An electron in a layer with a magnetic field: hypervirial bounds

In effective atomic units, H = −½ d²/dz² + 0.125(z − 0.5)² acts in the 1D continuum region 0 < z < 2, with ψ = 0 on both walls. A magnetic field B = 0.5 lies in the plane of the walls, and the momentum along them centres its parabola at z = 0.5. Use moments of the density to locate E, the lowest level, and its force on the wall at z = R = 2, meaning −∂E/∂R at fixed potential.

Bounds, including intermediate ones, are rounded outwards (lower ones down, upper ones up), and the e at which the search starts is rounded down. Gaps come from the printed numbers.

With z = 2x and e = 8E, u = ψ obeys −u″ + Qu = eu, where Q = 1/4 − 2x + 4x². Let ∫u² dx = 1 and w = u′(1)². For g(0) = 0, the commutator with g∂ + ∂g gives ⟨Dg⟩ = g(1)w, where Dg = ½g‴ + 2(e − Q)g′ − Q′g. So
  g = x: w = 2e − 1/2 + 6⟨x⟩ − 16⟨x²⟩
  g = x²: w = 4e⟨x⟩ − ⟨x⟩ + 10⟨x²⟩ − 24⟨x³⟩
  g = x³: w = 6e⟨x²⟩ + 3 − (3/2)⟨x²⟩ + 14⟨x³⟩ − 32⟨x⁴⟩
  g = x⁴: w = 8e⟨x³⟩ + 12⟨x⟩ − 2⟨x³⟩ + 18⟨x⁴⟩ − 40⟨x⁵⟩
  g = x⁵: w = 10e⟨x⁴⟩ + 30⟨x²⟩ − (5/2)⟨x⁴⟩ + 22⟨x⁵⟩ − 48⟨x⁶⟩
  g = x⁶: w = 12e⟨x⁵⟩ + 60⟨x³⟩ − 3⟨x⁵⟩ + 26⟨x⁶⟩ − 56⟨x⁷⟩
  g = x⁷: w = 14e⟨x⁶⟩ + 105⟨x⁴⟩ − (7/2)⟨x⁶⟩ + 30⟨x⁷⟩ − 64⟨x⁸⟩
  g = x⁸: w = 16e⟨x⁷⟩ + 168⟨x⁵⟩ − 4⟨x⁷⟩ + 34⟨x⁸⟩ − 72⟨x⁹⟩
If Dg > 0 inside and g(1) ≤ 0, the two sides have opposite signs, so no level has that e. Dg is linear in e, so checking two energies excludes all between. The windows below are placed knowing the levels, from local-energy bounds.

Since 0.03125 − 0.125z + 0.125z² ≥ 0, and the lowest level without it is at least 1.233, E ≥ 1.233. The search therefore starts at e = 9.

g = x − x² − 4x³ − 3x⁴ + 23x⁵ − 23x⁶ + 7x⁷ has g(1) = 0 and
  Dg = e(2 − 4x − 24x² − 24x³ + 230x⁴ − 276x⁵ + 98x⁶) − 25/2 − 29x + 670x² − 1406x³ + (1503/2)x⁴ + 695x⁵ − (3453/2)x⁶ + 1498x⁷ − 448x⁸.
At e = 9 that is 11/2 − 65x + 454x² − 1622x³ + (5643/2)x⁴ − 1789x⁵ − (1689/2)x⁶ + 1498x⁷ − 448x⁸, which stays above 0.66 on 0 < x < 1, coming closest near x = 0.81.
At e = 9.5 that is 13/2 − 67x + 442x² − 1634x³ + (5873/2)x⁴ − 1927x⁵ − (1591/2)x⁶ + 1498x⁷ − 448x⁸, which stays above 0.044 on 0 < x < 1, coming closest near x = 0.46.
This excludes 9 ≤ e ≤ 9.5.

g = 10x − 16x² − x³ − 190x⁴ + 576x⁵ − 613x⁶ + 279x⁷ − 45x⁸ has g(1) = 0 and
  Dg = e(20 − 64x − 6x² − 1520x³ + 5760x⁴ − 7356x⁵ + 3906x⁶ − 720x⁷) − 8 − 2204x + (33923/2)x² − 36030x³ + 24467x⁴ + 14551x⁵ − (89125/2)x⁶ + 42878x⁷ − 19386x⁸ + 3240x⁹.
At e = 9.5 that is 182 − 2812x + (33809/2)x² − 50470x³ + 79187x⁴ − 55331x⁵ − (14911/2)x⁶ + 36038x⁷ − 19386x⁸ + 3240x⁹, which stays above 0.24 on 0 < x < 1, coming closest near x = 0.78.
At e = 10 that is 192 − 2844x + (33803/2)x² − 51230x³ + 82067x⁴ − 59009x⁵ − (11005/2)x⁶ + 35678x⁷ − 19386x⁸ + 3240x⁹, which stays above 0.13 on 0 < x < 1, coming closest near x = 0.49.
This excludes 9.5 ≤ e ≤ 10.

g = −2x − 193x² + 189x³ + 2091x⁴ − 5263x⁵ + 4475x⁶ − 1297x⁷ has g(1) = 0 and
  Dg = e(−4 − 772x + 1134x² + 16728x³ − 52630x⁴ + 53700x⁵ − 18158x⁶) + 568 + 25273x − (320143/2)x² + 271596x³ − (182875/2)x⁴ − 212851x⁵ + (747027/2)x⁶ − 289510x⁷ + 83008x⁸.
At e = 15 that is 508 + 13693x − (286123/2)x² + 522516x³ − (1761775/2)x⁴ + 592649x⁵ + (202287/2)x⁶ − 289510x⁷ + 83008x⁸, which stays above 4.1 on 0 < x < 1, coming closest near x = 0.55.
At e = 25 that is 468 + 5973x − (263443/2)x² + 689796x³ − (2814375/2)x⁴ + 1129649x⁵ − (160873/2)x⁶ − 289510x⁷ + 83008x⁸, which stays above 13 on 0 < x < 1, coming closest near x = 0.20.
This excludes 15 ≤ e ≤ 25.

Local-energy bounds show that the lowest level is the only one between e = 10 and 15, with the next Δ ≈ 29.8 higher. For each degree of g, linear programs extend chains of excluded windows inwards from those two values until the steps become small, each aimed part of the way to the known level and checked exactly. On what is left, any g with g(1) = 1 puts w between the extremes of Dg.
degree | new windows | e ≥ | e ≤ | gap/Δ | w ≥ | w ≤ | seconds
4 | 0 | 10.0 | 15.0 | 0.17 | 17.9 | 27.8 | 0.05
6 | 1 | 10.0 | 14.8 | 0.16 | 18.0 | 27.2 | 0.09
8 | 13 | 10.13 | 10.50 | 0.012 | 18.31 | 18.99 | 0.3
10 | 16 | 10.236 | 10.251 | 5.0e-4 | 18.497 | 18.524 | 0.5
12 | 19 | 10.24548 | 10.24591 | 1.4e-5 | 18.51387 | 18.51469 | 0.7
The best of these give 1.280685 ≤ E ≤ 1.280739, and the force w/(2R³) = w/16 lies between 1.157116 and 1.157169.

The eigenfunction has e ≈ 10.25, ⟨x⟩ ≈ 0.4957 and ⟨x²⟩ ≈ 0.2782 (uncertified), so the first relation reads w ≈ 20.50 − 0.50 + 2.97 − 4.45 ≈ 18.5.